Raising a lower bound a few operators at a time: 7 electrons in 7 orbitals of NC···H···NH₂ with H1 1.18 Å from C and 1.41 Å from N4

The reacting complex NC···H···NH₂, with H1 1.18 Å from C and 1.41 Å from N4, in a straight line. Its heavy atoms lie in the xy plane. Bond lengths in Å: C–N3 1.14. We keep 7 electrons in 7 atom-centred combinations of ROHF/cc-pVDZ orbitals of the doublet, and freeze the other 16. They are 1 = s(H1), 2 = sp(C→H1), 3 = p(C), 4 = p(N3), 5 = pz(C), 6 = pz(N3), 7 = p(N4).

Let a_p and b_p remove an up and a down electron from orbital p, and E_pq = a_p†a_q + b_p†b_q. Then H = Σ h_pq E_pq + ½ Σ (pq|rs) (E_pq E_rs − δ_qr E_ps) is defined by these rounded integrals, with h_pq = h_qp and (pq|rs) = (qp|rs) = (rs|pq). Any others are set to zero. That can drop small repulsion integrals, apart from their mean field, which we add to h. With that and the rounding, this H is only a model of the active space. Energies are in millihartree.
h11 = −2235, h22 = −3038, h33 = −2791, h44 = −2573, h55 = −2791, h66 = −2573, h77 = −1755, h12 = −403, h13 = 2, h14 = 2, h17 = 174, h23 = 3, h24 = −2, h27 = −17, h34 = −162, h37 = 5, h47 = −4, h56 = −162
(11|11) = 843, (11|22) = 505, (11|33) = 373, (11|44) = 221, (11|55) = 373, (11|66) = 221, (11|77) = 381, (22|22) = 797, (22|33) = 611, (22|44) = 328, (22|55) = 610, (22|66) = 328, (22|77) = 241, (33|33) = 624, (33|44) = 385, (33|55) = 560, (33|66) = 374, (33|77) = 198, (44|44) = 749, (44|55) = 374, (44|66) = 672, (44|77) = 140, (55|55) = 624, (55|66) = 385, (55|77) = 197, (66|66) = 749, (66|77) = 140, (77|77) = 705
(12|12) = 14, (13|13) = 4, (15|15) = 4, (17|17) = 8, (23|23) = 81, (24|24) = 3, (25|25) = 81, (26|26) = 3, (27|27) = 2, (34|34) = 8, (35|35) = 32, (46|46) = 39, (56|56) = 8
(11|12) = 7, (11|17) = −9, (11|27) = −3, (11|34) = −12, (11|37) = −2, (11|56) = −12, (22|23) = −2, (22|27) = −6, (22|34) = −22, (22|37) = 2, (22|56) = −22, (33|12) = −9, (33|23) = −4, (33|27) = −4, (33|34) = −7, (33|37) = 3, (33|56) = −7, (44|12) = −3, (44|34) = −11, (44|37) = 2, (44|56) = −11, (55|12) = −9, (55|23) = −2, (55|27) = −4, (55|34) = −7, (55|37) = 2, (55|56) = −7, (66|12) = −3, (66|34) = −11, (66|37) = 2, (66|56) = −12, (77|12) = −22, (77|17) = 22, (77|23) = 2, (77|27) = −10, (77|34) = −3, (77|56) = −3
(12|27) = 2, (13|23) = 3, (15|25) = 3, (17|27) = −3, (23|24) = −12, (25|26) = −12, (34|56) = 5, (35|46) = 6

E₀ is the lowest energy of this finite-basis H for 7 electrons with total spin 1/2. ⟨H⟩ is linear in the moments γ_pq = ⟨E_pq⟩ and Γ(pq|rs) = ⟨E_pq E_rs⟩ − δ_qr γ_ps, the spin-free one- and two-electron reduced density matrices (RDMs). As H is real, we can take the state to be real, with γ_pq = γ_qp and Γ(pq|rs) = Γ(rs|pq) = Γ(qp|sr). Minimizing ⟨H⟩ over all values of the moments that meet a chosen set of necessary conditions is a semidefinite program, and gives a lower bound (the variational 2-RDM method, or bootstrap).

Our operators are the excitations E_pq, the triplet excitations M_pq = √6 b_p†a_q, the singlet pairs S_pq = b_q a_p + b_p a_q, the triplet pairs T_pq = √6 a_q a_p, the hole pairs S† and T†, and c_p = √2 a_p and c†. The square roots only clear fractions. Averaging a state over all directions of its spin leaves γ and Γ unchanged, so we always do so, for trial states too. Then γ and Γ determine the averages of our operators' products. Normal ordering gives
⟨E_pq†E_rs⟩ = δ_pr γ_qs + Γ(qp|rs)
⟨M_pq†M_rs⟩ = 3δ_pr γ_qs − Γ(qp|rs) − 2Γ(qs|rp)
⟨S_pq†S_rs⟩ = Γ(pr|qs) + Γ(ps|qr)
⟨T_pq†T_rs⟩ = Γ(pr|qs) − Γ(ps|qr)
For holes, add 2δ_pq w_rs + 2δ_rs w_pq − δ_ps w_rq − δ_rq w_ps to each Γ(pq|rs), where w = δ − γ.

The N-representability conditions that we impose are:
- Sum rules, two for the number of electrons and one for the total spin: Σ γ_pp = 7, Σ_r Γ(pq|rr) = 6γ_pq and Σ Γ(pq|qp) = −12.
- Box bounds: 0 ≤ γ_pp ≤ 2, 0 ≤ Γ(pp|qq) ≤ 4, and any other γ is within ±1 and Γ within ±2.
- ⟨A†A⟩ ≥ 0 for each single operator A above.
- The square O†O has ⟨O†O⟩ ≥ 0 for every real combination O of the operators in a chosen basis, so that their moment matrix ⟨A†B⟩ is positive semidefinite. It has a block for each type of operator, and the constant 1 counts as type E. Complete blocks give the P (S, T), Q (S†, T†) and G (E, M) conditions.

This H is small enough to diagonalize, so we do that first. To make a trial state, we take the main kets of the exact lowest state, and optimize and round their amplitudes. This trial state, which we don't normalize, gives an upper bound. In its kets, pq creates the singlet pair a_p†b_q† + a_q†b_p†, pp creates a_p†b_p†, and a lone p creates a_p†.
ψ = 50|22 34 56 7⟩ + 42|22 34 66 7⟩ + 42|22 44 56 7⟩ + 39|22 33 66 7⟩ + 39|22 44 55 7⟩ + 37|12 34 56 7⟩ + 33|12 34 66 7⟩ + 33|12 44 56 7⟩ + 31|12 33 66 7⟩ + 31|12 44 55 7⟩ + 30|22 33 56 7⟩ + 30|22 34 55 7⟩ + 25|11 34 56 7⟩ + 25|12 33 56 7⟩ + 25|12 34 55 7⟩ + 25|22 44 66 7⟩ + 19|11 33 66 7⟩ + 19|11 44 55 7⟩ + 18|11 34 66 7⟩ + 18|11 44 56 7⟩ + 18|12 44 66 7⟩ + 17|11 33 56 7⟩ + 17|11 34 55 7⟩ + 13|22 33 55 7⟩ + 12|12 33 55 7⟩ + 11|34 56 77 2⟩ + 10|11 44 66 7⟩ − 10|22 34 56 1⟩ − 9|22 34 66 1⟩ − 9|22 44 56 1⟩ + 9|33 66 77 2⟩ + 9|44 55 77 2⟩ + 8|11 33 55 7⟩ + 8|11 34 56 2⟩ − 8|22 33 66 1⟩ − 8|22 44 55 1⟩ + 8|34 66 77 2⟩ + 8|44 56 77 2⟩ + 7|11 34 66 2⟩ + 7|11 44 56 2⟩ + 7|33 56 77 2⟩ + 7|34 55 77 2⟩ + 6|11 33 66 2⟩ + 6|11 44 55 2⟩ − 6|22 33 56 1⟩ − 6|22 34 55 1⟩ − 6|22 44 66 1⟩ + 6|34 56 77 1⟩ + 5|11 33 56 2⟩ + 5|11 34 55 2⟩ + 5|33 66 77 1⟩ + 5|44 55 77 1⟩ + 4|11 44 66 2⟩ − 4|17 34 56 2⟩ + 4|22 35 46 7⟩ + 4|33 56 77 1⟩ + 4|34 55 77 1⟩ + 4|34 66 77 1⟩ + 4|44 56 77 1⟩ + 4|44 66 77 2⟩ + 3|13 26 45 7⟩ + 3|15 24 36 7⟩ − 3|17 33 66 2⟩ − 3|17 34 66 2⟩ − 3|17 44 55 2⟩ − 3|17 44 56 2⟩ + 3|33 55 77 2⟩ + 2|11 33 55 2⟩ + 2|11 35 46 7⟩ + 2|14 23 66 7⟩ + 2|16 25 44 7⟩ − 2|17 33 56 2⟩ − 2|17 34 55 2⟩ − 2|22 33 55 1⟩ − 2|33 44 56 7⟩ − 2|34 55 66 7⟩ − |12 33 44 7⟩ − |12 55 66 7⟩
Its energy is U ≈ −11731.799, and its correlation energy, counted from the determinant of its most occupied natural orbitals, is 89. The orbitals hold 0.72, 1.29, 0.93, 1.07, 0.93, 1.07 and 1.00 electrons, each rounded separately. By the gap we mean U minus the lower bound, and by a gain or loss a rise or fall of the lower bound. We also solve with complete blocks beforehand, and use that bound and E₀ to judge our progress and decide when to stop.

We start from 99 operators, and add 2 by a quick search that, after each solve, takes the candidate with the highest estimated gain per operator. That gives this basis:
Complete blocks: c, c†
Block E: 1, E11, E12, E13, E14, E21, E22, E23, E24, E27, E31, E32, E33, E34, E41, E42, E43, E44, E55, E56, E65, E66, E77
Block M: M11, M12, M13, M14, M21, M22, M23, M24, M31, M32, M33, M34, M41, M42, M43, M44, M55, M56, M65, M66, M77
Block S: all but S15, S16, S25, S26, S27, S35, S36, S37, S45, S46, S47, S57 and S67
Block S†: S11†, S12†, S13†, S14†, S22†, S23†, S24†, S33†, S34†, S44†, S55†, S56†, S66†, S77†
Block T: T12, T13, T14, T23, T24, T34, T56
Block T†: T12†, T13†, T14†, T23†, T24†, T34†, T56†
The bound is then −11866.0.

At each step we look for single operators or small groups that would rule out the current minimizer, and shortlist them, mainly by cheap estimates that use ψ. We try each candidate by solving again, and keep the one that raises the bound most per operator. Those that we show or work through are picked afterwards: the winner, and a sample that favours large gains and violations. Choices are made before rounding, and ties or very near ties are broken arbitrarily. Gains, losses and computed bounds follow from the rounded gaps, so a very small gain or loss shows as zero. Moments, matrix entries, weights and other diagnostics are each rounded from unrounded values, so they can disagree in the last digits, or show as zero when small. Numbers are computed in floating point unless they are called proved. Proved bounds are rounded outwards, and the windows between them come from the printed numbers, as do percentages. By the minimizer we mean the optimal moments, taken near their analytic centre if they aren't unique.

The dual solution is a certificate: it writes ⟨H⟩ as the bound plus nonnegative terms, such as weighted squares. A term's slack is its value in ψ, so the slacks add up to the gap and show where the bound, or ψ, falls short. In a tight certificate, an operator's square can therefore have a large weight only if the operator nearly annihilates ψ. A certificate's split into squares isn't unique, so squares that we quote in different places can come from different splits. If a square averages to −v at the minimizer, forcing it up to zero should raise the bound by about kv²/2, where k is its stiffness. A new operator often gains more than that, since it allows other squares too. One extra solve gives the stiffness of every square: 1/k = gᵀ(∇²Φ)⁻¹g, where g is the gradient of that average with respect to the independent moments, and Φ = −μ Σ log det is the interior-point solver's barrier, summed over the blocks and scalar inequalities, at the central path's point with μ = gap/200. These estimates can be a poor guide, so we leave them out at steps where box bounds account for much of the gap.

Step 1. The gap is 134.2. We try 27 candidates, and show 10.
Terms with most slack, taking at most one from each block: the square of c1 − 0.66 c2 + 0.44 c7 + 0.09 c3 + … with weight 292 has 24; 8.0(2 − Γ(11|37)) has 16.
(a) The minimizer has Γ(37|77) = 2 (0.00 in ψ; coefficient 0 in ⟨H⟩), Γ(33|37) = −2 (0.00 in ψ; coefficient 6 in ⟨H⟩, counting every term with this moment), γ33 = 0.93, γ37 = −0.05, γ77 = 1.01, Γ(33|33) = 0.29, Γ(33|77) = 0.93, Γ(37|73) = −0.42 and Γ(77|77) = 0.02. For O = E73 − 0.8 E77 + 0.7 E33,
⟨O†O⟩ = [γ33 + Γ(37|73)] + 0.64[γ77 + Γ(77|77)] + 0.49[γ33 + Γ(33|33)] − 1.6[γ37 + Γ(37|77)] + 1.4Γ(33|37) − 1.12Γ(33|77) = 0.51 + 0.66 + 0.60 − 3.12 − 2.80 − 1.04 = −5.19, against 0.70 in ψ.
Adding E73 would give the enlarged matrix the lowest eigenvalue −3.3, whose eigenvector's square has stiffness 13, which suggests a gain of 71. It gains 26.0.
(b) For O = M33 − M37,
⟨O†O⟩ = [3γ33 − 3Γ(33|33)] + [3γ77 − 2Γ(33|77) − Γ(37|73)] − 2[3γ37 − 3Γ(33|37)] = 1.92 + 1.59 − 11.70 = −8.19, against 3.5 in ψ.
Adding M37 would give eigenvalue −7.1 and stiffness 0.69, so we expect 17. It gains 17.0.
(c) The minimizer has γ17 = −0.48 (−0.23 in ψ; coefficient 348 in ⟨H⟩), γ11 = 0.77, Γ(11|77) = 0.76, Γ(17|71) = −0.55 and Γ(17|77) = −0.04. For O = S77† − 0.8 S17†,
⟨O†O⟩ = [4 − 4γ77 + 2Γ(77|77)] + 0.64[2 − γ11 − γ77 + Γ(11|77) + Γ(17|71)] − 1.6[2Γ(17|77) − 2γ17] = 0.00 + 0.28 − 1.41 = −1.13, against 0.13 in ψ.
Adding S17† would give eigenvalue −1.1 and stiffness 23, so we expect 14. It gains 47.3.
Gains from other candidates: E37 → 26.0; M72 → 0.0; M73 → 12.0; S37 → 11.4; T17 → 12.4; T17† → 12.5; T37† → 0.0.
We keep S17†, which puts a singlet pair into s(H1) and p(N4). To see why S77† and S17† go together, note that S77†|22 34 56 1⟩ = −2 S17†|22 34 56 7⟩. These kets have amplitudes −10 and 50 in ψ, so they cancel in S77† − 0.4 S17†. Its square averages to 0.0040 in ψ, against 0.10 for S77† alone. The new certificate has S17† in the square of S77† − 0.6 S17† + 0.54 S11† − 0.36 S22† + …, with weight 55, and its cross terms with S17† supply 204 of the coefficient 348 of γ17 in ⟨H⟩.

Step 2. The gap is 86.9. We try 29 candidates, and show 10.
(a) The minimizer has Γ(37|77) = 2 (0.00 in ψ; coefficient 0 in ⟨H⟩), γ33 = 0.93, γ37 = −0.23, γ77 = 1.03, Γ(33|77) = 0.93, Γ(37|73) = −0.46 and Γ(77|77) = 0.11. For O = S37† − S77†,
⟨O†O⟩ = [2 − γ33 − γ77 + Γ(33|77) + Γ(37|73)] + [4 − 4γ77 + 2Γ(77|77)] − 2[2Γ(37|77) − 2γ37] = 0.51 + 0.10 − 8.92 = −8.31, against 0.64 in ψ.
Adding S37† gains 11.8.
(b) The minimizer has Γ(33|37) = −2 (0.00 in ψ; coefficient 6 in ⟨H⟩) and Γ(33|33) = 0.30. For O = E37 + 0.8 E33 − 0.7 E77,
⟨O†O⟩ = [γ77 + Γ(37|73)] + 0.64[γ33 + Γ(33|33)] + 0.49[γ77 + Γ(77|77)] + 1.6[γ37 + Γ(33|37)] − 1.4Γ(37|77) − 1.12Γ(33|77) = 0.57 + 0.79 + 0.56 − 3.57 − 2.80 − 1.04 = −5.49, against 0.79 in ψ.
Adding E37 gains 27.2.
(c) For O = M37 + 0.9 M77,
⟨O†O⟩ = [3γ77 − 2Γ(33|77) − Γ(37|73)] + 0.81[3γ77 − 3Γ(77|77)] − 5.4Γ(37|77) = 1.69 + 2.24 − 10.80 = −6.87, against 3.9 in ψ.
Adding M37 gains 19.3.
Gains from other candidates: E71 → 15.9; E73 → 26.9; M47 → 0.0; M71 → 8.9; M72 → 0.0; M73 → 20.4; T17 → 13.9.
We keep E37, which moves an electron from p(N4) to p(C). The new certificate has E37 in the square of E33 − 0.67 E11 + 0.47 E37 − 3.71 + …, with weight 6.4, and its cross terms with E37 supply all of the coefficient 6 of Γ(33|37) in ⟨H⟩.

Step 3. The gap is 59.7. We try 29 candidates, and show 8.
Slack in each block or other part of the certificate, leaving out any that rounds to zero: E 19, M 19, S 5, S† 7, T 1, c 9.
The off-diagonal moments that lower the minimizer's energy most, relative to ψ, are γ17 = −0.32 (−0.23 in ψ; coefficient 348 in ⟨H⟩), Γ(25|52) = −0.71 (−0.62 in ψ; coefficient 81 in ⟨H⟩) and Γ(46|64) = −0.75 (−0.57 in ψ; coefficient 39 in ⟨H⟩).
The minimizer has Γ(34|73) = −0.39 (0.00 in ψ; coefficient 0 in ⟨H⟩) and γ47 = −0.11 (0.00 in ψ; coefficient −8 in ⟨H⟩). For A = T34† and B = T37†,
⟨A†A⟩ = 6 − 3γ33 − 3γ44 + Γ(33|44) − Γ(34|43) = 0.04
⟨A†B⟩ = −3γ47 + Γ(33|47) − Γ(34|73) = 0.62, ⟨B†B⟩ = 6 − 3γ33 − 3γ77 + Γ(33|77) − Γ(37|73) = 1.53
So O = A − 0.4B has ⟨O†O⟩ = −0.21, against 0.26 in ψ.
Adding T37† would give eigenvalue −0.24 and stiffness 0.37, so we expect less than 0.1. It gains 0.0.
Other candidates:
add | lowest eigenvector of the enlarged matrix | eigenvalue −v | eigenvector's square in ψ | k | kv²/2 | gain
E72 | 0.6 E72 − 0.4 E32 + 0.3 E66 − 0.3 E42 + … | −0.45 | 0.21 | 19 | 1.9 | 3.3
E73 | 0.6 E73 + 0.3 E22 − 0.3 E11 − 0.3 E21 + … | −0.63 | 0.20 | 9.4 | 1.9 | 2.7
M17 | 0.5 M17 − 0.5 M23 + 0.5 M11 + 0.3 M22 + … | −0.71 | 0.43 | 0.13 | <0.1 | 8.1
M17, M27 | 0.5 M17 + 0.5 M27 − 0.4 M23 + 0.3 M24 + … | −1.1 | 0.20 | 0.061 | <0.1 | 12.6
M71 | 0.6 M71 − 0.5 M32 − 0.3 M55 − 0.2 M66 + … | −0.86 | 0.47 | 0.078 | <0.1 | 0.5
T37, T47 | 0.6 T13 − 0.5 T37 + 0.4 T47 + 0.3 T34 + … | −0.52 | 0.047 | 0.18 | <0.1 | 0.0
T17† | 0.6 T13† + 0.5 T23† − 0.5 T17† + 0.4 T14† + … | −0.47 | 0.41 | 0.69 | 0.1 | 0.7
We keep M17, which moves an electron from p(N4) to s(H1) and flips its spin. The new certificate has M17 in the square of M11 − 0.79 M12 + 0.31 M17 + 0.07 M13 + …, with weight 59, and its cross terms with M17 supply 110 of the coefficient 348 of γ17 in ⟨H⟩.

Step 4. The gap is 51.6. We try 28 candidates, and show 9.
Terms with most slack: the square of M11 + 0.93 M21 − 0.43 M55 + 0.42 M56 + … with weight 34 has 9; the square of E33 + 0.91 E55 − 0.55 E11 − 0.57 + … with weight 41 has 5; the square of S12† + 0.85 S22† + 0.44 S11† + 0.25 S33† + … with weight 45 has 4.1.
The minimizer has Γ(15|57) = −0.27 (0.10 in ψ; coefficient 0 in ⟨H⟩) and Γ(17|56) = 0.08 (−0.20 in ψ; coefficient 0 in ⟨H⟩). For A = M56, B = M55 and C = M71,
⟨A†A⟩ = 3γ66 − 2Γ(55|66) − Γ(56|65) = 1.30
⟨A†B⟩ = 3γ56 − 3Γ(55|56) = 1.47, ⟨B†B⟩ = 3γ55 − 3Γ(55|55) = 1.88
⟨A†C⟩ = −2Γ(16|57) − Γ(17|56) = −0.40, ⟨B†C⟩ = −2Γ(15|57) − Γ(17|55) = 0.68, ⟨C†C⟩ = 3γ11 − 2Γ(11|77) − Γ(17|71) = 0.95
So O = A − 0.9B + 0.8C has ⟨O†O⟩ = −0.83, against 0.78 in ψ.
Adding M71 would give eigenvalue −1.1 and stiffness 3.9, so we expect 2.4. It gains 8.7.
Other candidates:
add | eigenvector | −v | in ψ | k | kv²/2 | gain
E72 | 0.6 E72 − 0.3 E32 + 0.3 E66 + 0.3 E44 + … | −0.39 | 0.20 | 23 | 1.7 | 3.5
E73 | 0.6 E73 − 0.4 E44 + 0.4 E43 − 0.3 E34 + … | −0.65 | 0.21 | 4.4 | 0.9 | 2.5
M27 | 0.6 M27 + 0.5 M17 − 0.3 M21 − 0.3 M22 + … | −0.70 | 0.11 | 0.36 | 0.1 | 4.5
M47 | 0.6 M47 + 0.4 M41 − 0.4 M33 − 0.3 M44 + … | −1.5 | 0.42 | 0.083 | 0.1 | 1.3
M61, M62, M67 | 0.7 M61 + 0.5 M67 − 0.5 M62 | −0.69 | 0.20 | 0.14 | <0.1 | 0.0
M73 | 0.6 M73 − 0.5 M13 − 0.3 M33 − 0.3 M43 + … | −1.8 | 0.49 | 0.15 | 0.2 | 1.5
S27 | 0.5 S27 − 0.4 S17 + 0.4 S12 + 0.4 S14 + … | −0.18 | 0.049 | 1.8 | <0.1 | 1.6
T17† | 0.6 T14† − 0.5 T17† + 0.5 T13† + 0.3 T12† + … | −0.81 | 0.48 | 3.1 | 1.0 | 2.8
We keep M71, which moves an electron from s(H1) to p(N4) and flips its spin.

Step 5. The gap is 42.9. We try 29 candidates, and show 7.
Off the diagonal, the energy is lowered most by γ17 = −0.28 (−0.23 in ψ; coefficient 348 in ⟨H⟩), Γ(25|52) = −0.75 (−0.62 in ψ; coefficient 81 in ⟨H⟩) and Γ(46|64) = −0.73 (−0.57 in ψ; coefficient 39 in ⟨H⟩).
The minimizer has Γ(27|65) = 0.30 (−0.02 in ψ; coefficient 0 in ⟨H⟩) and Γ(27|66) = −0.14 (−0.02 in ψ; coefficient 0 in ⟨H⟩). For A = E66, B = E65, C = E72 and D = E33,
⟨A†A⟩ = γ66 + Γ(66|66) = 1.49
⟨A†B⟩ = γ56 + Γ(56|66) = 1.39, ⟨B†B⟩ = γ55 + Γ(56|65) = 1.56
⟨A†C⟩ = Γ(27|66) = −0.14, ⟨B†C⟩ = Γ(27|65) = 0.30, ⟨C†C⟩ = γ22 + Γ(27|72) = 0.63
⟨A†D⟩ = Γ(33|66) = 1.11, ⟨B†D⟩ = Γ(33|56) = 0.84, ⟨C†D⟩ = Γ(27|33) = 0.16, ⟨D†D⟩ = γ33 + Γ(33|33) = 1.23
So O = A − 0.7B + 0.6C − 0.5D has ⟨O†O⟩ = −0.20, against 0.29 in ψ.
Adding E72 would give eigenvalue −0.32 and stiffness 27, so we expect 1.4. It gains 2.7.
Other candidates:
add | eigenvector | −v | in ψ | k | kv²/2 | gain
E71, E72 | 0.5 E71 − 0.5 E72 + 0.4 E33 − 0.3 E34 + … | −0.63 | 0.038 | 0.61 | 0.1 | 5.5
M27 | 0.6 M27 − 0.4 M22 + 0.4 M17 − 0.3 M43 + … | −0.55 | 0.089 | 0.22 | <0.1 | 3.4
M47 | 0.5 M33 − 0.5 M47 + 0.4 M44 − 0.4 M41 + … | −0.72 | 0.33 | 0.055 | <0.1 | 0.0
M73 | 0.6 M73 − 0.4 M33 − 0.3 M24 − 0.3 M43 + … | −1.2 | 0.44 | 0.12 | 0.1 | 0.7
S27 | 0.6 S17 − 0.5 S27 + 0.4 S77 + 0.3 S13 + … | −0.17 | 0.026 | 21 | 0.3 | 2.1
T17 | 0.7 T12 + 0.5 T14 − 0.4 T17 − 0.3 T13 + … | −0.15 | 0.078 | 29 | 0.3 | 1.1
We keep M27, which moves an electron from p(N4) to sp(C→H1) and flips its spin. The operator M27 + 0.7 M17 puts an electron into the bonding combination of sp(C→H1) and s(H1), φ2 + 0.7φ1 (where φ_p is orbital p), which already holds 1.96 electrons. So its square averages to only 0.14 in ψ, against 1.2 for M27 alone. The new certificate has M27 in the square of M12 − 0.97 M27 − 0.96 M17 − 0.82 M11 + …, with weight 6.1, and its cross terms with M27 supply −23 of the coefficient −44 of Γ(12|77) in ⟨H⟩.

Step 6. The gap is 39.5. We try 30 candidates, and show 7.
(a) The minimizer has Γ(34|73) = −0.56 (0.00 in ψ; coefficient 0 in ⟨H⟩). For A = M33, B = M44 and C = M47,
⟨A†A⟩ = 3γ33 − 3Γ(33|33) = 1.89
⟨A†B⟩ = −Γ(33|44) − 2Γ(34|43) = −1.89, ⟨B†B⟩ = 3γ44 − 3Γ(44|44) = 1.91
⟨A†C⟩ = −Γ(33|47) − 2Γ(34|73) = 1.15, ⟨B†C⟩ = 3γ47 − 3Γ(44|47) = 0.09, ⟨C†C⟩ = 3γ77 − 2Γ(44|77) − Γ(47|74) = 1.49
So O = A + 0.8B − 0.6C has ⟨O†O⟩ = −0.84, against 0.59 in ψ.
Adding M47 would give eigenvalue −0.68 and stiffness 0.054, so we expect less than 0.1. It gains 0.3. The new minimizer satisfies this square mainly by moving Γ(33|47) from −0.03 to 1.76.
(b) The minimizer has Γ(17|32) = 0.38 (0.00 in ψ; coefficient 0 in ⟨H⟩) and Γ(12|37) = −0.29 (0.00 in ψ; coefficient 0 in ⟨H⟩). For A = T12, B = T13, C = T24 and D = T27,
⟨A†A⟩ = Γ(11|22) − Γ(12|21) = 0.08
⟨A†B⟩ = Γ(11|23) − Γ(12|31) = −0.03, ⟨B†B⟩ = Γ(11|33) − Γ(13|31) = 0.96
⟨A†C⟩ = Γ(12|24) − Γ(14|22) = −0.01, ⟨B†C⟩ = Γ(12|34) − Γ(14|32) = 1.28, ⟨C†C⟩ = Γ(22|44) − Γ(24|42) = 1.97
⟨A†D⟩ = Γ(12|27) − Γ(17|22) = 0.53, ⟨B†D⟩ = Γ(12|37) − Γ(17|32) = −0.67, ⟨C†D⟩ = Γ(22|47) − Γ(24|72) = −0.02, ⟨D†D⟩ = Γ(22|77) − Γ(27|72) = 2.01
So O = A − 0.9B + 0.5C − 0.5D has ⟨O†O⟩ = −0.38, against 0.31 in ψ.
Adding T27 would give eigenvalue −0.18 and stiffness 3.3, so we expect 0.1. It gains 3.8.
Gains from other candidates: E72 → 3.2; M72 → 3.2; M73 → 0.8; S36† and S46† → 1.2; T17† → 0.3.
We keep T27, which takes a triplet pair from sp(C→H1) and p(N4). Note that T12|22 34 56 1⟩ = −T27|22 34 56 7⟩. These kets have amplitudes −10 and 50 in ψ, so they cancel in T12 − 0.2 T27. Its square averages to 0.0058 in ψ, against 0.087 for T12 alone. The new certificate has T27 in the square of T12 − 0.24 T27 + 0.07 T24 − 0.07 T23 + …, with weight 102, and its cross terms with T27 supply 3.3 of the coefficient 4 of Γ(22|37) in ⟨H⟩.

Step 7. The gap is 35.7. We try 29 candidates, and show 9.
Slack by part: E 11.5, M 13.3, S 4.1, S† 5.1, T 1.7.
add | eigenvector | −v | in ψ | k | kv²/2 | gain
E17 | 0.5 E27 + 0.5 E17 − 0.3 E56 − 0.3 E34 + … | −0.29 | 0.10 | 0.42 | <0.1 | 0.3
E72 | 0.5 E72 + 0.4 E66 + 0.4 E44 − 0.3 E55 + … | −0.18 | 0.11 | 40 | 0.6 | 1.6
E73 | 0.6 E73 − 0.3 E44 + 0.3 E43 + 0.3 E66 + … | −0.71 | 0.18 | 3.6 | 0.9 | 1.4
M72 | 0.5 M65 − 0.5 M72 + 0.4 M71 + 0.3 M43 + … | −0.33 | 0.072 | 13 | 0.7 | 1.1
M73 | 0.5 M73 − 0.5 M33 − 0.3 M43 + 0.3 M34 + … | −1.0 | 0.39 | 0.068 | <0.1 | 0.4
S27 | 0.5 S14 − 0.5 S27 + 0.4 S17 + 0.3 S34 + … | −0.062 | 0.036 | 0.21 | <0.1 | 0.5
S45†, S46† | 0.9 S46† + 0.4 S45† | −0.056 | 0.050 | 920 | 1.4 | 1.4
T17 | 0.7 T17 − 0.5 T14 − 0.4 T27 + 0.2 T13 + … | −0.16 | 0.047 | 16 | 0.2 | 0.3
T37 | 0.7 T34 + 0.5 T13 − 0.4 T37 − 0.2 T24 + … | −0.24 | 0.13 | 0.34 | <0.1 | 0.1
We keep E72, which moves an electron from sp(C→H1) to p(N4).

Step 8. The gap is 34.1. We try 28 candidates.
Terms with most slack: the square of M12 − 0.88 M11 + 0.46 M22 − 0.44 M34 + … with weight 28 has 5; the square of S22† + 0.69 S12† + 0.22 S33† + 0.18 S55† + … with weight 78 has 3.9; the square of E55 + 0.95 E33 + 0.93 E22 − 1.07 + … with weight 65 has 3.8.
As a check, we then solve for each operator not yet in block E, with these gains: E15 → 0.0; E16 → 0.0; E17 → 0.4; E25 → 0.0; E26 → 0.0; E35 → 0.0; E36 → 0.0; E45 → 0.0; E46 → 0.0; E47 → 0.2; E51 → 0.0; E52 → 0.0; E53 → 0.0; E54 → 0.0; E57 → 0.0; E61 → 0.0; E62 → 0.0; E63 → 0.0; E64 → 0.0; E67 → 0.0; E71 → 0.6; E73 → 1.2; E74 → 0.2; E75 → 0.0; E76 → 0.0.
The best of these is also the best of our candidates. We keep E73, which moves an electron from p(C) to p(N4).

Step 9. The gap is 32.9. We try 26 candidates, and show 10.
(a) The minimizer has Γ(57|76) = −0.34 (−0.47 in ψ; coefficient 0 in ⟨H⟩), γ55 = 0.93, γ56 = 0.91, γ66 = 1.07, Γ(57|75) = −0.51 and Γ(67|76) = −0.55. For O = E75 − 0.9 E76,
⟨O†O⟩ = [γ55 + Γ(57|75)] + 0.81[γ66 + Γ(67|76)] − 1.8[γ56 + Γ(57|76)] = 0.420 + 0.421 − 1.026 = −0.185, against 0.055 in ψ.
Adding E75 and E76 would give eigenvalue −0.10 and stiffness 30, so we expect 0.2. They gain 0.1.
(b) The minimizer has Γ(35|53) = −0.595 (−0.42 in ψ; coefficient 32 in ⟨H⟩), Γ(33|55) = 0.747, Γ(33|56) = 0.825, Γ(33|66) = 1.12, Γ(35|63) = −0.427 and Γ(36|63) = −0.34. For O = S35 − 0.5 S36,
⟨O†O⟩ = [Γ(33|55) + Γ(35|53)] + 0.25[Γ(33|66) + Γ(36|63)] − [Γ(33|56) + Γ(35|63)] = 0.152 + 0.195 − 0.398 = −0.051, against 0.058 in ψ.
Adding S35 and S36 would give eigenvalue −0.041 and stiffness 1000, so we expect 0.8. They gain 1.1, though neither helps alone.
(c) The minimizer has Γ(25|67) = −0.15 (0.01 in ψ; coefficient 0 in ⟨H⟩) and Γ(17|65) = 0.01 (−0.22 in ψ; coefficient 0 in ⟨H⟩). For A = M65, B = M71, C = M55 and D = M72,
⟨A†A⟩ = 3γ55 − 2Γ(55|66) − Γ(56|65) = 0.89
⟨A†B⟩ = −2Γ(15|67) − Γ(17|65) = −0.03, ⟨B†B⟩ = 3γ11 − 2Γ(11|77) − Γ(17|71) = 0.96
⟨A†C⟩ = −3Γ(55|56) = −1.24, ⟨B†C⟩ = −2Γ(15|57) − Γ(17|55) = 0.04, ⟨C†C⟩ = 3γ55 − 3Γ(55|55) = 1.90
⟨A†D⟩ = −2Γ(25|67) − Γ(27|65) = 0.21, ⟨B†D⟩ = 3γ12 − 2Γ(12|77) − Γ(17|72) = 1.30, ⟨C†D⟩ = −2Γ(25|57) − Γ(27|55) = 0.28, ⟨D†D⟩ = 3γ22 − 2Γ(22|77) − Γ(27|72) = 2.00
So O = A + 0.8B + 0.7C − 0.7D has ⟨O†O⟩ = −0.35, against 0.21 in ψ.
Adding M72 would give eigenvalue −0.29 and stiffness 15, so we expect 0.6. It gains 1.4.
Gains from other candidates: E17 → 0.2; E74 → 0.3; M47 → 0.0; S27† → 0.1; T37 → 0.1; T27† → 0.3; T47† → 0.0.
We keep M72, which moves an electron from sp(C→H1) to p(N4) and flips its spin. The operator M72 − 1.4 M71 takes an electron from the antibonding combination of sp(C→H1) and s(H1), φ2 − 1.4φ1, which holds only 0.04 electrons. So its square averages to only 0.29 in ψ, against 2.0 for M72 alone. The new certificate has M72 in the square of M11 + 0.97 M21 + 0.62 M33 − 0.48 M72 + 0.47 M71 + …, with weight 11.

Step 10. The gap is 31.5. We try 44 candidates, and show 6.
Off the diagonal, the energy is lowered most by γ17 = −0.27 (−0.23 in ψ; coefficient 348 in ⟨H⟩), Γ(25|52) = −0.71 (−0.62 in ψ; coefficient 81 in ⟨H⟩) and Γ(46|64) = −0.73 (−0.57 in ψ; coefficient 39 in ⟨H⟩).
Gains from some candidates: E17 → 0.2; M73 and M74 → 0.3; S35, S45 and S46 → 2.7; S35†, S45† and S46† → 2.3; S36† and S46† → 1.1; T27† → 0.2.
A larger group can help where its members can't. So when progress is slow, we may also add many of a block's operators at once, and repeatedly drop those that the certificate needs least. Of the groups along the way that are small enough for one step (never over 14) and keep over 15% of the gain that the pruning starts with, we take the one that gains most per operator. Blocks that are hardly violated or lack fewer than four operators are left out. A dash means that the operators added gain too little to be worth pruning, or that pruning left no such group.
block | lowest eigenvalue if complete | missing operators | gain from all | group left by pruning | its gain | per operator
E | −0.42 | 24 | 13.7 | E35, E36, E45, E53, E54, E63, E64 | 6.3 | 0.90
M | −0.50 | 24 | 4.8 | M35, M36, M37, M45, M47, M73, M74 | 2.3 | 0.33
S | −0.19 | 13 | 5.5 | S35, S45, S46 | 2.7 | 0.90
S† | −0.22 | 13 | 4.5 | S15†, S25†, S35†, S36†, S45†, S46† | 3.5 | 0.58
T | −0.32 | 13 | 1.1 | – | – | –
T† | −0.44 | 14 | 1.2 | – | – | –
We keep E35, E36, E45, E53, E54, E63 and E64.

Step 11. The gap is 25.24. We try 31 candidates, and show 10.
Slack by part: E 9.6, M 8.3, S 1.9, S† 4.3, T 1.1.
Terms with most slack: the square of E33 + E55 + 0.88 E22 − 1.71 + … with weight 76 has 3.4; the square of M12 − 0.8 M11 + 0.61 M22 + 0.6 M33 + … with weight 31 has 3.4.
(a) The minimizer has Γ(46|64) = −0.611 (−0.57 in ψ; coefficient 39 in ⟨H⟩), Γ(36|54) = −0.341 (−0.38 in ψ; coefficient 0 in ⟨H⟩), γ66 = 1.059 (1.071 in ψ), γ55 = 0.93, γ56 = 0.911, Γ(36|63) = −0.45, Γ(36|64) = −0.505, Γ(45|54) = −0.47 and Γ(45|64) = −0.489. For O = E46 + 0.5 E36 − 0.5 E45,
⟨O†O⟩ = [γ66 + Γ(46|64)] + 0.25[γ66 + Γ(36|63)] + 0.25[γ55 + Γ(45|54)] + Γ(36|64) − [γ56 + Γ(45|64)] − 0.5Γ(36|54) = 0.448 + 0.152 + 0.115 − 0.505 − 0.422 + 0.171 = −0.041, against 0.0079 in ψ.
Adding E46 would give eigenvalue −0.038 and stiffness 800, so we expect 0.58. It gains 0.98.
(b) The minimizer has Γ(57|76) = −0.26 (−0.47 in ψ; coefficient 0 in ⟨H⟩). For A = S57, B = S67 and C = S25,
⟨A†A⟩ = Γ(55|77) + Γ(57|75) = 0.40
⟨A†B⟩ = Γ(56|77) + Γ(57|76) = 0.61, ⟨B†B⟩ = Γ(66|77) + Γ(67|76) = 0.52
⟨A†C⟩ = Γ(25|57) + Γ(27|55) = −0.08, ⟨B†C⟩ = Γ(26|57) + Γ(27|56) = 0.11, ⟨C†C⟩ = Γ(22|55) + Γ(25|52) = 0.45
So O = A − 0.9B + 0.3C has ⟨O†O⟩ = −0.34, against 0.11 in ψ.
Adding S25, S57 and S67 would give eigenvalue −0.18 and stiffness 31, so we expect 0.50. They gain 0.21, though none of them helps alone.
(c) The minimizer has Γ(57|76) = −0.26 (−0.47 in ψ; coefficient 0 in ⟨H⟩), Γ(55|77) = 0.95, Γ(56|77) = 0.87, Γ(57|75) = −0.54, Γ(66|77) = 1.07 and Γ(67|76) = −0.55. For O = S57 − 0.9 S67,
⟨O†O⟩ = [Γ(55|77) + Γ(57|75)] + 0.81[Γ(66|77) + Γ(67|76)] − 1.8[Γ(56|77) + Γ(57|76)] = 0.41 + 0.42 − 1.10 = −0.27, against 0.056 in ψ.
Adding S57 and S67 would give eigenvalue −0.15 and stiffness 32, so we expect 0.36. They gain 0.17, though neither helps alone.
Gains from other candidates: E17 → 0.15; E47 → 0.14; M37 and M47 → 0.21; M73 → 0.09; S27 → 0.33; S35†, S36† and S46† → 0.85; T27† → 0.19.
We keep E46, which moves an electron from pz(N3) to p(N3). Note that E46|12 33 66 7⟩ = −E35|12 34 56 7⟩. These kets have amplitudes 31 and 37 in ψ, so they cancel in E46 + 0.84 E35. Its square averages to 0.016 in ψ, against 0.51 for E46 alone. The new certificate has E46 in the square of E46 + 0.72 E35 + 0.44 E54 + 0.37 E64 + …, with weight 30, and its cross terms with E46 supply 23 of the coefficient 39 of Γ(46|46) in ⟨H⟩.

Step 12. The gap is 24.26. We try 42 candidates, and show 5.
Gains from some candidates: E17 → 0.15; E71 → 0.51; E74 → 0.29; M57, M61 and M67 → 0.00; S57 and S67 → 0.18.
We again try pruning whole blocks.
block | lowest eigenvalue if complete | missing operators | gain from all | group left by pruning | its gain | per operator
E | −0.38 | 16 | 6.44 | E15, E17, E25, E26, E71 | 2.95 | 0.59
M | −0.48 | 24 | 3.21 | M54, M63, M64 | 0.68 | 0.23
S | −0.23 | 13 | 2.99 | S15, S16, S25, S26, S27, S35, S45, S46 | 2.13 | 0.27
S† | −0.18 | 13 | 2.10 | S15†, S16†, S25†, S26†, S35†, S36†, S46† | 1.24 | 0.18
T | −0.26 | 13 | 1.48 | T17, T35, T36, T45, T46 | 1.17 | 0.23
T† | −0.42 | 14 | 2.04 | T35†, T36†, T45†, T46† | 1.24 | 0.31
We keep E15, E17, E25, E26 and E71.

In tables, O combines the new operators, and perhaps some already in the basis, so that its square has a negative average at the minimizer.

Steps 13 to 15, showing only what we keep:
step | gap | add | O | ⟨O†O⟩ | in ψ | gain
13 | 21.31 | E61 | E25 + 0.4 E15 − 0.3 E26 − 0.2 E61 | −0.015 | 0.026 | 0.66
14 | 20.65 | S27 | S34 − 0.7 S33 − 0.6 S27 − 0.6 S44 + 0.4 S17 − 0.3 S11 | −0.037 | 0.043 | 0.46
15 | 20.19 | T35†, T36†, T45†, T46† | T46† + 0.9 T35† + 0.8 T36† + 0.8 T45† | −0.35 | 0.039 | 1.48

At step 14 we also tried adding many operators at once and pruning them, but got no better small group. With 28 operators added, the bound is −11750.51 and the gap is 18.71. We stop here to keep the program small.

To judge what completing one block would gain, we can add up kv²/2 over the negative eigenvectors that it would have at the last minimizer:
block | lowest eigenvalue | Σ kv²/2 | gain
E | −0.14 | 0.01 | 3.44
M | −0.17 | <0.01 | 0.62
S | −0.091 | <0.01 | 0.29
S† | −0.10 | <0.01 | 0.47
T | −0.085 | 0.03 | 0.36
T† | −0.11 | 0.01 | 0.38
Completing every block, which gives all of P, Q and G, would leave a gap of 13.95. Adding the T1 and T2 conditions as well, ⟨O†O + OO†⟩ ≥ 0 for every cubic O, would leave 5.19.

The sum-of-squares certificate for the conditions that we chose, rounded to rational numbers and verified in exact arithmetic, proves E₀ ≥ −11750.51. These are some of its main squares:
weight | operator | slack
471 | E44 + 0.89 E66 + 0.51 E33 − 3.5 + … | 1.1
260 | E22 + 0.77 E33 + 0.73 E55 − 3.04 + … | 1.7
70 | S12† + 0.84 S22† + 0.44 S11† + 0.13 S33† + … | 2.0
64 | M22 + 0.83 M12 − 0.5 M21 − 0.26 M11 + … | 1.4
46 | M21 + 0.76 M11 + 0.48 M27 + 0.42 M17 + … | 1.1
22 | M55 + 0.85 M33 − 0.62 M56 − 0.49 M34 + … | 1.3
The sum E33 + E44 counts the electrons in p(C) and p(N3) together, and that number fluctuates much less than its parts: its variance is 0.0007 in ψ, against 0.37 for E44 alone.

With the trial state, we have proved −11750.51 ≤ E₀ ≤ −11731.79, a window of 18.72, or 21% of ψ's correlation energy. Our earlier diagonalization gave E₀ ≈ −11735.48, so the lower bound is off by 15.03 and the upper by 3.69.